Sharing the kinetic energy among the terms of a Coulomb-plus-logarithmic potential for bottomonium

In the continuum in three dimensions, H = −0.2∇² + V(r), in GeV and GeV⁻¹, for two quarks of mass 5, with V(r) = −0.3/r + 0.6 ln r. Bound the lowest level E for ℓ = 0, ℓ = 1 and ℓ = 3 by splitting H into two one-term problems. Errors, in brackets, are relative to the kinetic energy.

Bounds are rounded outwards (lower ones down, upper ones up), and the scaled levels ε are rounded down. Errors come from the printed numbers.

Give each term a share x of T = −0.2∇². The lowest level of a sum is at least the sum of the lowest levels, which by scaling are 0.45ε/x for −0.3/r and 0.6[ε − ½ ln(3/x)] for 0.6 ln r. Each ε is the level for coefficients of unit size. It depends on λ, where the centrifugal term is (λ² − ¼)/r². For −1/r, ε = −1/(1 + 2λ)². Validated node counts bound ε from below in the other cases. The best shares make ⟨T⟩ equal in the pieces' own ground states. Next, λ²/r² can have its own shares y, so that a piece's kinetic part is proportional to x(−d²/dr² − 1/(4r²)) + yλ²/r², and its own λ is λ√(y/x). The best y make the pieces agree on ⟨1/r²⟩ too. Moments are uncertified, as is a piece's slack, which is its energy in the true state minus its lowest level. Errors are measured from the middle of the true level's interval.

For ℓ = 0, λ = 0.5, and the true level has −0.125016 < E < −0.125015, ⟨T⟩ ≈ 0.545 and ⟨1/r²⟩ ≈ 4.87. With ε = −0.25 and 1.04433, equal shares give −0.2250 + 0.0891, or E ≥ −0.136 (2.0%), and ⟨T⟩ ≈ 0.450 and 0.600. Shares 0.453 and 0.547 give −0.24834 + 0.11602, or E ≥ −0.1324 (1.4%), with ⟨T⟩ ≈ 0.548 and 0.548, and ⟨1/r²⟩ ≈ 5.48 and 4.46. With both kinds of share:
term | x | y | own λ | ε | level | ⟨1/r²⟩ | share of slack
−0.3/r | 0.37 | 0.553 | 0.61127 | −0.202443 | −0.24621 | 4.90 | 63%
0.6 ln r | 0.63 | 0.447 | 0.42117 | 0.978136 | 0.11869 | 4.90 | 37%
This sums to E ≥ −0.1276 (0.47%), so y removes 65% of the error. The radial function exp(−½r/b) has ⟨H⟩ ≈ 0.05/b² − 0.15/b + 0.553671 + 0.6 ln b. At b = 0.302 that is 0.5482 − 0.4967 − 0.1647, so E ≤ −0.113 (2.2%). The radial function exp(−½(r/b)^1.2) has ⟨H⟩ ≈ 0.0934046/b² − 0.203728/b + 0.3515783 + 0.6 ln b. At b = 0.413 that is 0.547606 − 0.493288 − 0.179006, so E ≤ −0.12468 (0.062%).

For ℓ = 1, λ = 1.5, and the true level has 0.4589007 < E < 0.4589008, ⟨T⟩ ≈ 0.406 and ⟨1/r²⟩ ≈ 0.625. With ε = −0.0625 and 1.64114, equal shares give −0.0563 + 0.4472, or E ≥ 0.390 (17%), and ⟨T⟩ ≈ 0.113 and 0.600. Shares 0.263 and 0.737 give −0.10694 + 0.56355, or E ≥ 0.4566 (0.57%), with ⟨T⟩ ≈ 0.407 and 0.407, and ⟨1/r²⟩ ≈ 0.678 and 0.611. With both kinds of share:
term | x | y | own λ | ε | level | ⟨1/r²⟩
−0.3/r | 0.17 | 0.301 | 1.9960 | −0.0401299 | −0.106226 | 0.627
0.6 ln r | 0.83 | 0.699 | 1.3765 | 1.58393 | 0.564875 | 0.626
This sums to E ≥ 0.45864 (0.064%), so y removes 89% of the error. The radial function r exp(−½(r/b)^1.3) has ⟨H⟩ ≈ 0.15234572/b² − 0.12995015/b + 0.5591433 + 0.6 ln b. At b = 0.613 that is 0.4054239 − 0.2119905 + 0.2655091, so E ≤ 0.458943 (0.010%).

For ℓ = 3, λ = 3.5, and the true level has 0.9460749 < E < 0.9460750, ⟨T⟩ ≈ 0.349 and ⟨1/r²⟩ ≈ 0.119. With ε = −0.015625 and 2.28414, equal shares give −0.0141 + 0.8330, or E ≥ 0.818 (37%), and ⟨T⟩ ≈ 0.0281 and 0.600. Shares 0.142 and 0.858 give −0.049516 + 0.994955, or E ≥ 0.94543 (0.18%), with ⟨T⟩ ≈ 0.349 and 0.350, and ⟨1/r²⟩ ≈ 0.125 and 0.119. With both kinds of share:
term | x | y | own λ | ε | level | ⟨1/r²⟩
−0.3/r | 0.081 | 0.153 | 4.8103 | −0.00886551 | −0.0492528 | 0.119
0.6 ln r | 0.919 | 0.847 | 3.3601 | 2.25037 | 0.9952976 | 0.119
This sums to E ≥ 0.946044 (0.0089%), so y removes 95% of the error. The radial function r³ exp(−½(r/b)^1.4) has ⟨H⟩ ≈ 0.278466/b² − 0.0879194/b + 0.7632698 + 0.6 ln b. At b = 0.893 that is 0.3491960 − 0.0984540 + 0.6953686, so E ≤ 0.946111 (0.010%).